Weighted Anderson clusters for the spin-(3/2, 1) Heisenberg bond-alternating chain

Each cell n ∈ ℤ has spins aₙ and bₙ of lengths 3/2 and 1 (ħ = 1), and

H = Σₙ [aₙ·bₙ + 0.25 bₙ·aₙ₊₁].

Bound the ground-state energy per cell, e, by sharing each coupling among its copies in a finite cluster, equally and then optimally.

Gaps and percentage ranges come from the printed, rounded bounds, and the ranges are rounded outwards (lower ends down, upper ends up).

If the translates of K add up to H, then e is at least K's lowest level. All bounds are verified and rounded outwards. On the consecutive sites a₁, b₁, a₂, equal shares give

K = a₁·b₁ + (1/4) b₁·a₂.

For total spin 2, with a₁ + b₁ of length ½, 3/2 or 5/2, the matrix is [[−21/8, √10/8, 0], [√10/8, −21/20, 3√14/40], [0, 3√14/40, 47/40]]. The sectors of K begin at −1.25 for total spin 0 (1 multiplet), −2.366 for 1 (3), −2.720 for 2 (3), (5 − 3√41)/16 ≈ −0.888 for 3 (2) and 1.875 for 4 (1). The lowest is a root of 256λ³ + 640λ² − 460λ − 835. So e ≥ −2.720.

On the consecutive sites a₁, b₁, a₂, b₂ (written a₁…b₂), equal shares give

K = (1/2) (a₁·b₁ + a₂·b₂) + (1/4) b₁·a₂.

The lowest sectors of K begin at −2.366 for total spin 0 (3 multiplets), −2.726 for 1 (7), −2.094 for 2 (8) and −1.102 for 3 (6). So e ≥ −2.726.

The lowest multiplet has ⟨a₁·b₁⟩ = −2.30 and ⟨a₂·b₂⟩ = −2.46. To first order, moving part of a positive coupling to a copy with a higher mean raises the level. Optimizing and rounding gives

K = 0.75 a₁·b₁ + 0.25 a₂·b₂ + 0.25 b₁·a₂.

The lowest sectors of K begin at −2.366 for total spin 0, −2.7041 for 1, −2.354 for 2 and −1.765 for 3. So e ≥ −2.705. This cluster's −2.704 in the table below uses the shares before rounding.

Matrix-product states of bond dimension χ give e ≤ −2.488 (χ = 2), −2.6660 (χ = 4) and −2.6670 (χ = 8 to 48). For 7 of the 12 clusters tried, picked by their results, the table has the lower bound with equal shares, that level's total spin, and the bound with optimized shares. A gap is the distance to −2.6670 as a fraction of |e| ≈ 2.6670.

cluster | spins | states | equal shares | total spin | gap | optimized | gap | time
a₁b₁a₂ | 3 | 48 | −2.720 | 2 | 2.0% | −2.720 | 2.0% | 0.01 s
a₁…b₂ | 4 | 144 | −2.726 | 1 | 2.2% | −2.704 | 1.4% | 0.03 s
a₁…a₃ | 5 | 576 | −2.696 | 5/2 | 1.1% | −2.691 | 0.90% | 0.06 s
a₁…b₃ | 6 | 1728 | −2.700 | 3/2 | 1.2% | −2.683 | 0.60% | 0.07 s
a₁…a₄ | 7 | 6912 | −2.687 | 3 | 0.75% | −2.680 | 0.49% | 0.2 s
a₁…b₄ | 8 | 20736 | −2.691 | 2 | 0.90% | −2.6757 | 0.33% | 1 s
b₁…a₅ | 8 | 20736 | −2.736 | 2 | 2.6% | −2.680 | 0.49% | 1 s

So −2.6757 ≤ e ≤ −2.6670. The lower bound comes from the row a₁…b₄, by a separate certificate that is not printed. The cluster b₁…a₅, which cuts a₁·b₁ on the left and a₅·b₅ on the right, leaves an optimized gap of 0.0130, which is 1.5 times the 0.0087 of a₁…b₄, which cuts b₀·a₁ on the left and b₄·a₅ on the right. On a₁…b₃ optimizing gains 0.017. With the rest kept equal, reweighting aₙ·bₙ alone recovers 98% of the unrounded gain; bₙ·aₙ₊₁ alone, under 0.1% (separate gains need not add up).

On a₁…b₄, the rounded shares below, listed from left to right, prove e ≥ −2.6758. This cluster's −2.6757 in the table above uses the shares before rounding. At the optimum, some state of the lowest level gives all copies of a term one mean. The means are uncertified.

term | copies' means at equal shares | new shares | common mean at the optimum | trial state
aₙ·bₙ | −2.40, −2.36, −2.35, −2.48 | 0.26, 0.43, 0.27, 0.04 | −2.407 | −2.411
bₙ·aₙ₊₁ | −1.15, −1.20, −1.17 | 0.09, 0.11, 0.05 | −1.073 | −1.022

The classical energy is −1.875, so fluctuations deepen it by 42.2 to 42.8%. Linear spin-wave theory gives −2.5757, above [−2.6757, −2.6670].

With coupling J on bₙ·aₙ₊₁, the cluster a₁…b₂ has these rounded best shares. The upper bounds use χ ≤ 16.

J | equal-share bound | shares of aₙ·bₙ | e ≥ | e ≤
0.125 | −2.579 | 0.75, 0.25 | −2.572 | −2.560
0.375 | −2.917 | 0.75, 0.25 | −2.878 | −2.812
0.5 | −3.133 | 0.9, 0.1 | −3.072 | −2.987
0.75 | −3.611 | 1, 0 | −3.517 | −3.398